Where Temple's bound loses for ³Σ⁺ and ³Π in HeH₅⁵⁺ (line, R = 2 bohr)

Two electrons move in the continuum around fixed nuclei: He, H(1), H(2), H(3), H(4) and H(5) lie on a line in that order, with spacing R, where R = 2. In atomic units Ĥ = h₁ + h₂ + 1/r₁₂, with h = −∇²/2 − 2/r_He − 1/r_H(1) − 1/r_H(2) − 1/r_H(3) − 1/r_H(4) − 1/r_H(5). Energies omit the nuclear repulsion, 4·1/2 + 2/2 + 3·1/4 + 2/4 + 2·1/6 + 2/6 + 1/8 + 2/8 + 2/10 ≈ 5.492. The point group is C∞v, of whose rotations about the z axis only multiples of 45° are used to sort the states. In each of the sectors ³Σ⁺ (totally symmetric) and ³Π (transforming like x), the levels are E₀ ≤ E₁ ≤ …, with each multiplet counted once. How is a trial function's residual spread over kinetic energy, and what does weighting it gain?

Bounds are rounded outwards (lower ones and ρ down, upper ones up), and gaps and percentages come from the printed numbers. Gaps, w and w·m are rounded up, and shares of ‖r‖² down.

Certified lower bounds on the levels of h include −3.1720 (1σ), −2.5037 (2σ), −2.3077 (3σ), −2.0747 (4σ), −1.6666 (1π), −1.5171 (2π) and −1.3351 (3π). Their sums bound the levels of Ĥ, as the repulsion is positive. Bazley's projection, 1/r₁₂ ≥ (Q r₁₂ Q)⁻¹ with Q spanned by the pairs of 32 orbitals, restores part of it:

sector | some low configurations without repulsion | Bazley's E₀ ≥ | Bazley's E₁ ≥
³Σ⁺ | 1σ 2σ −5.6757, 1σ 3σ −5.4797, 1σ 4σ −5.2467 | −5.4254 | −5.2297
³Π | 1σ 1π −4.8386, 1σ 2π −4.6891, 1σ 3π −4.5071 | −4.5665 | −4.4096

For a normalized ψ of K symmetrized correlated Gaussians, λ = ⟨Ĥ⟩ is an upper bound and r = (Ĥ − λ)ψ is the residual. If λ < ρ ≤ E₁, then (Ĥ − E₀)(Ĥ − ρ) ≥ 0, which gives Temple's E₀ ≥ λ − ‖r‖²/(ρ − λ). Even with half its kinetic energy, h is certified to stay above −7.5. So with T the electrons' kinetic energy and any s > 0, Ĥ + c ≥ (T + s)/2 for c = 15 + s/2. Dividing the product by Ĥ + c discounts the residual's short wavelengths, and gives the weighted bound E₀ ≥ λ − μ(ρ + c)/(ρ − λ) for a certified μ ≥ 2⟨r|(T + s)⁻¹|r⟩. Both norms are rounded up far enough to cover the rounding of λ.

Both norms come from m(t) = ⟨r|exp(−tT)|r⟩, in which kinetic energies above about 1/t are damped: ‖r‖² = m(0), and μ must be at least 2∫exp(−st)m(t)dt over t > 0. That integrand is convex, so trapezoids overestimate it, and any μ ≥ Σ w·m will do. The weight w is exp(−st) times the lengths of the intervals beside t, with 2/s for the unbounded one. Each sector's first table has m for several bases, and that sum for the largest, all rounded up. Its second compares some smaller bases' gaps with their error, estimated by the height δ of their λ above the best one.

³Σ⁺ has ρ = −5.23, s = 5 and c = 17.5:

t | m, K = 16 | m, K = 64 | m, K = 256 | w | w·m
0 | 2.54 | 0.782 | 0.123 | 2.00×10⁻⁵ | 2.46×10⁻⁶
2×10⁻⁵ | not computed | not computed | 0.0131 | 0.000100 | 1.31×10⁻⁶
0.0001 | not computed | 0.214 | 0.00443 | 0.000480 | 2.13×10⁻⁶
0.0005 | 1.17 | 0.0807 | 0.00135 | 0.00190 | 2.57×10⁻⁶
0.002 | 0.589 | 0.0325 | 0.000442 | 0.00941 | 4.16×10⁻⁶
0.01 | 0.204 | 0.00939 | 0.000111 | 0.0457 | 5.08×10⁻⁶
0.05 | 0.0510 | 0.00235 | 2.29×10⁻⁵ | 0.148 | 3.39×10⁻⁶
0.2 | 0.0109 | 0.000488 | 3.59×10⁻⁶ | 0.203 | 7.29×10⁻⁷

The sum is at most 2.19×10⁻⁵. With μ = 2.19×10⁻⁵ and λ = −5.42229 the gap is 2.19×10⁻⁵·12.27/0.19229 ≤ 0.00140, against Temple's 0.123/0.19229 ≤ 0.640. So E₀ ∈ [−5.42369, −5.42229].

K | λ | δ | ‖r‖² | μ | Temple gap/δ | weighted gap/δ
4 | −5.281 | 0.141 | 3.56 | 0.109 | 495 | 186
8 | −5.363 | 0.0593 | 3.61 | 0.0723 | 458 | 112
16 | −5.402 | 0.0203 | 2.54 | 0.0282 | 727 | 99
32 | −5.4176 | 0.00469 | 1.47 | 0.00779 | 1671 | 109

³Π has ρ = −4.41, s = 5 and c = 17.5 (its Gaussians also reach ³Φ, which Bazley's bound puts above −4.1420):

t | m, K = 8 | m, K = 32 | m, K = 128 | w | w·m
0 | 2.87 | 0.869 | 0.254 | 2.00×10⁻⁵ | 5.08×10⁻⁶
2×10⁻⁵ | not computed | not computed | 0.0459 | 0.000100 | 4.59×10⁻⁶
0.0001 | not computed | 0.288 | 0.0153 | 0.000480 | 7.35×10⁻⁶
0.0005 | 1.52 | 0.108 | 0.00546 | 0.00190 | 1.04×10⁻⁵
0.002 | 0.753 | 0.0463 | 0.00231 | 0.00941 | 2.18×10⁻⁵
0.01 | 0.190 | 0.0167 | 0.000795 | 0.0457 | 3.64×10⁻⁵
0.05 | 0.0568 | 0.00529 | 0.000202 | 0.148 | 2.99×10⁻⁵
0.2 | 0.0179 | 0.00129 | 3.94×10⁻⁵ | 0.203 | 8.00×10⁻⁶

The sum is at most 0.000124. With μ = 0.000124 and λ = −4.5638 the gap is 0.000124·13.09/0.1538 ≤ 0.0106, against Temple's 0.254/0.1538 ≤ 1.66. So E₀ ∈ [−4.5665, −4.5638], with Bazley's bound still ahead.

K | λ | δ | ‖r‖² | μ | Temple gap/δ | weighted gap/δ
2 | −4.435 | 0.129 | 4.56 | 0.125 | 1414 | 507
4 | −4.499 | 0.0648 | 3.21 | 0.0488 | 557 | 111
8 | −4.536 | 0.0278 | 2.87 | 0.0322 | 819 | 120

At most 2.72 m(t) of ‖r‖² can lie at kinetic energies T < 1/t, so the rest lies higher. That share is shown for the largest basis, using a lower bound on its ‖r‖². The table also gives the factors by which the error and the two norms fall as K grows, and the enclosure's width relative to the ionization energy (the ion's ground energy, from a separate trial function, less this level's upper bound: −3.171 + 5.422 = 2.251 for ³Σ⁺, −3.171 + 4.563 = 1.392 for ³Π).

sector | share of ‖r‖² | K | δ falls by | μ by | ‖r‖² by | width | seconds for the largest basis
³Σ⁺ | 1 − 2.72·0.0131/0.122 ≥ 70% at T > 50000 | 8 → 32 | 13 | 9.3 | 2.5 | 0.062% | 72
³Π | 1 − 2.72·0.0153/0.253 ≥ 83% at T > 10000 | 2 → 8 | 4.6 | 3.9 | 1.6 | 0.19% | 42